Two-electron density-matrix bounds for 6-chlorofulvene (C₆H₅Cl) with C6–Cl at 2.9 Å, (8e, 8o)

The model geometry is planar Cs, with these bond lengths in Å: C1–C2 1.34; C1–C5 1.46; C2–C3 1.45; C3–C4 1.34; C4–C5 1.46; C5–C6 1.34; C6–Cl 1.70; C1–H1 1.07; C2–H2 1.07; C3–H3 1.07; C4–H4 1.07; C6–H5 1.08. Angles: C5–C1–C2 108°, C3–C2–C1 109°, C6–C5–C1 129°, Cl–C6–C5 124°, H1–C1–C2 128°, H2–C2–C1 127°, H3–C3–C2 124°, H4–C4–C5 124°, H5–C6–C5 122°. Dihedral: Cl–C6–C5–C1 0°. From there C6–Cl is set to 2.9 Å, the pieces moving rigidly. H is the Coulomb Hamiltonian of 8 electrons in the 8 natural orbitals of a ¹A′ CASSCF/6-31G solution, with 25 inner orbitals (23 a′, 2 a″) kept full. This finite model is defined by its integrals in double precision, and its lower bounds say nothing about the continuum.

Orbitals (Cs labels; main atomic weights):
1 (a″): π(C–C); C3/C4 2p 37%, C5 2p 21%, C2 2p 18%
2 (a″): π(C1–C2, C3–C4); C1 2p 33%, C4 2p 32%, C2 2p 19%
3 (a″): π(C5–C6); C6 2p 44%, C5 2p 27%
4 (a′): σ(C6–Cl); Cl 3p 59%, C6 2p 32%
5 (a′): σ*(C6–Cl); C6 2p 44%, Cl 3p 41%
6 (a″): mixed π; C6 2p 35%, C1/C4 2p 26%, C3 2p 14%
7 (a″): π*(C–C); C3 2p 33%, C2 2p 32%, C4 2p 18%
8 (a″): π*(C–C); C5 2p 40%, C1 2p 19%, C4 2p 17%

The determinant Φ with occupations |22220000⟩ lies at −689.2779 hartree. E is H's lowest singlet eigenvalue, in millihartree (mEh) from there, and −E will be called the correlation energy. How closely does each positivity condition bound E, and what does it forbid?

Energy bounds are rounded outwards (lower ones down, upper ones up). The gaps and percentages that follow come from the printed numbers, and are rounded down where marked ≥.

⟨H⟩ is linear in the one- and two-electron density matrices (the moments), so its minimum under conditions that every state obeys is a lower bound, here certified in interval arithmetic. The minimizing moments are called the optimum. With annihilators a, occupations n = a†a and their total N, ⟨B†B⟩ ≥ 0 for any linear combination B of monomials aa (D), a†a† (Q) or a†a (G). For aaa (T1) or a†aa (T2), the three-electron terms cancel in ⟨B†B + BB†⟩ ≥ 0. The moments are spin-invariant, and obey the sum rules ⟨X(N − 8)⟩ = ⟨XS_z⟩ = 0 for X = 1 or a†a. So the 8 electrons form 10 singlet and 18 triplet pairs, as do the 8 holes. The 616 distinct moments fill blocks of these sizes.
operators | A′ | A″
D, Q, spin 0 | 24 | 12
D, Q, spin 1 | 16 | 12
G, spin 0 | 40 | 24
G, spin 1 | 40 | 24
T1, spin 1/2 | 74 | 94
T1, spin 3/2 | 30 | 26
T2, spin 1/2 | 224 | 288
T2, spin 3/2 | 104 | 120

H couples Φ by V = 173 mEh to a function with occupations |22202000⟩ that lies Δ = 267 above it, so those two alone reach about Δ/2 − √(V² + Δ²/4) = −85. Full CI (924 ¹A′ functions) gives a state Ψ with the leading weights |22220000⟩ 0.683, |22202000⟩ 0.159, |22020200⟩ 0.024, |11220110⟩ 0.014, |22111100⟩ 0.013, |20220200⟩ 0.0098 and occupations 1.942, 1.885, 1.862, 1.609, 0.392, 0.173, 0.071, 0.067. Ψ proves E ≤ −182.805 and is numerically exact, so a lower bound's gap to that is its own slack. Among cheaper upper bounds, CISD (87 functions) gives −153, CISDT (299 functions) gives −155 and CISDTQ (625 functions) gives −180.7.

In the ladder, Pauli caps each spin orbital at one electron. An eigenvalue is the least value of a condition's mean square over B with coefficients of norm 1, and the last column has those below −10⁻⁵ of the next two conditions, at each optimum.
conditions | E ≥ | gap | gap over −E | seconds | eigenvalues
D | −2757 | 2574.195 | 1408% | 0.1 | Q −3.0, G −12
D+Pauli | −2301 | 2118.195 | 1159% | 0.2 | Q −1.0, G −5.8
DQ | −1179 | 996.195 | 545% | 0.2 | G −3.0, T1 −0.50
DG | −213.3 | 30.495 | 17% | 0.2 | Q −0.10, T1 −0.10
DQG | −198.85 | 16.045 | 8.8% | 0.3 | T1 −0.022, T2 −0.033
DQG+T1 | −188.51 | 5.705 | 3.1% | 0.6 | T2 −0.012
DQG+T2 | −183.635 | 0.830 | 0.45% | 3.7 | T1 −0.00057
DQG+T1+T2 | −183.586 | 0.781 | 0.43% | 5.4 | –

D alone lets orbital 1 [π(C–C)] hold 2.74 electrons, and Pauli closes 18% of the D gap.

The D+Pauli optimum violates Q, for example on orbital 4 [σ(C6–Cl)]. For B = a†₄↑a†₄↓, B†B = (1−n₄↑)(1−n₄↓) = 1 − n₄↑ − n₄↓ + n₄↑n₄↓ has the mean 0.187 in Ψ, but −0.638 in that optimum. In all, Q closes 53% of the D+Pauli gap. Imposing this inequality alone gives E ≥ −2269, or 2.9% of the gain from Q.

The DQ optimum violates G, for example on orbitals 1 [π(C–C)], 2 [π(C1–C2, C3–C4)] and 8 [π*(C–C)]. Take B₁ = a†₂↑a₁↑ and B₂ = a†₂↑a₈↑.
rounded mean of | Ψ | DQ
B₁†B₁ = n₁↑(1−n₂↑) = n₁↑ − n₁↑n₂↑ | 0.055 | −0.016
B₂†B₂ = (1−n₂↑)n₈↑ = n₈↑ − n₂↑n₈↑ | 0.014 | −0.172
B₁†B₂ = (1 − n₂↑)a†₁↑a₈↑ | 0.000 | 0.589
The last column's −0.172 for B₂ is already impossible, and the cross term makes it worse. For B = B₁ − B₂, ⟨B†B⟩ = −0.016 − 0.172 − 2×0.589 = −1.366, against 0.069 in Ψ. In all, G closes 98% of the DQ gap. Imposing this 2×2 block alone gains next to nothing. All of G on these 3 orbitals gives E ≥ −1172, or 0.7% of the gain from G.

The DG optimum violates Q, for example on orbitals 4 [σ(C6–Cl)] and 5 [σ*(C6–Cl)]. Take B₁ = a†₅↑a†₅↓ and B₂ = a†₄↑a†₄↓.
rounded mean of | Ψ | DG
B₁†B₁ = (1−n₅↑)(1−n₅↓) = 1 − n₅↑ − n₅↓ + n₅↑n₅↓ | 0.795 | 0.634
B₂†B₂ = (1−n₄↑)(1−n₄↓) = 1 − n₄↑ − n₄↓ + n₄↑n₄↓ | 0.187 | 0.144
B₁†B₂ = a₅↓a₅↑a†₄↑a†₄↓ = a†₄↑a†₄↓a₅↓a₅↑ | −0.385 | −0.367
In the last column the cross term's size exceeds the Cauchy–Schwarz limit √(0.634×0.144) = 0.302. For B = B₁ + 2B₂, ⟨B†B⟩ = 0.634 + 4×0.144 − 4×0.367 = −0.258, against 0.003 in Ψ. In all, Q closes 47% of the DG gap. Imposing this 2×2 block alone gives E ≥ −210.6, or 19% of the gain from Q. All of Q on these 2 orbitals gives E ≥ −202.13, or 77% of that gain.

The DQG optimum violates T1, for example on orbitals 4 [σ(C6–Cl)] and 5 [σ*(C6–Cl)]. For B = a₅↓a₅↑a₄↑ (braces are anticommutators), {B†, B} = n₄↑n₅↑n₅↓ + (1−n₄↑)(1−n₅↑)(1−n₅↓) = 1 − n₄↑ − n₅↑ − n₅↓ + n₄↑n₅↑ + n₄↑n₅↓ + n₅↑n₅↓ has the rounded mean 0.000 in Ψ, but −0.009 in that optimum. In all, T1 closes 64% of the DQG gap. Imposing this inequality alone gives E ≥ −198.53, or 3.1% of the gain from T1. All of T1 on these 2 orbitals gives E ≥ −198.49, or 3.5% of that gain.

The DQG optimum violates T2, for example on orbitals 2 [π(C1–C2, C3–C4)], 5 [σ*(C6–Cl)] and 7 [π*(C–C)]. For B = a†₅↓a₇↑a₂↑, {B†, B} = n₂↑(1−n₅↓)n₇↑ + (1−n₂↑)n₅↓(1−n₇↑) = n₅↓ − n₂↑n₅↓ + n₂↑n₇↑ − n₅↓n₇↑ has the mean 0.017 in Ψ, but −0.011 in that optimum. In all, T2 closes 95% of the DQG gap. Imposing this inequality alone gives E ≥ −198.82, or 0.2% of the gain from T2. All of T2 on these 3 orbitals gives E ≥ −198.82, or 0.2% of that gain.

The DQG+T1 optimum violates T2, for example on orbitals 1 [π(C–C)], 3 [π(C5–C6)] and 4 [σ(C6–Cl)]. Take B₁ = a†₄↓a₄↑a₁↑ and B₂ = a†₄↓a₄↑a₃↑.
rounded mean of | Ψ | DQG+T1
{B₁†, B₁} = n₁↑n₄↑(1−n₄↓) + (1−n₁↑)(1−n₄↑)n₄↓ = n₄↓ + n₁↑n₄↑ − n₁↑n₄↓ − n₄↑n₄↓ | 0.0084 | 0.0097
{B₂†, B₂} = n₃↑n₄↑(1−n₄↓) + (1−n₃↑)(1−n₄↑)n₄↓ | 0.0011 | −0.0002
{B₁†, B₂} = [n₄↑(1−n₄↓) − (1−n₄↑)n₄↓]a†₁↑a₃↑ = (n₄↑ − n₄↓)a†₁↑a₃↑ | 0.0018 | 0.0034
The last column's −0.0002 for B₂ is already impossible, and the cross term makes it worse. For B = B₁ − 2B₂, ⟨B†B + BB†⟩ = 0.0097 − 4×0.0002 − 4×0.0034 = −0.0047, against 0.0056 in Ψ. In all, T2 closes 86% of the DQG+T1 gap. Imposing this 2×2 block alone gives E ≥ −188.49, or 0.4% of the gain from T2. All of T2 on these 3 orbitals gives E ≥ −188.48, or 0.6% of that gain.

The optima's moments, here and above, are uncertified. In this selection, n with no arrow counts both spins, and S is an orbital's spin.
rounded mean of | Ψ | DQG+T1+T2 | DQG+T1 | DQG | DQ
n₁ | 1.942 | 1.941 | 1.940 | 1.939 | 1.000
n₂ | 1.885 | 1.883 | 1.867 | 1.839 | 1.000
n₃ | 1.862 | 1.858 | 1.846 | 1.836 | 1.000
n₄ | 1.609 | 1.610 | 1.618 | 1.625 | 1.000
n₅ | 0.392 | 0.391 | 0.398 | 0.403 | 1.000
n₆ | 0.173 | 0.177 | 0.191 | 0.204 | 1.000
n₇ | 0.071 | 0.072 | 0.073 | 0.079 | 1.000
n₈ | 0.067 | 0.068 | 0.067 | 0.076 | 1.000
a†₅↑a†₅↓a₄↓a₄↑ | −0.385 | −0.382 | −0.379 | −0.378 | 0.000
a†₆↑a†₆↓a₃↓a₃↑ | −0.166 | −0.168 | −0.176 | −0.199 | −0.342
a†₆↑a†₆↓a₂↓a₂↑ | −0.105 | −0.105 | −0.095 | −0.070 | −0.546
S₆·S₈ | −0.023 | −0.022 | −0.018 | −0.016 | −0.108
S₆·S₇ | −0.020 | −0.020 | −0.018 | −0.019 | 0.292

So −183.586 ≤ E ≤ −182.805. CISD provably holds at least 153/198.85 ≥ 76.9% of the correlation energy by DQG, and 153/183.586 ≥ 83.3% by DQG+T1+T2.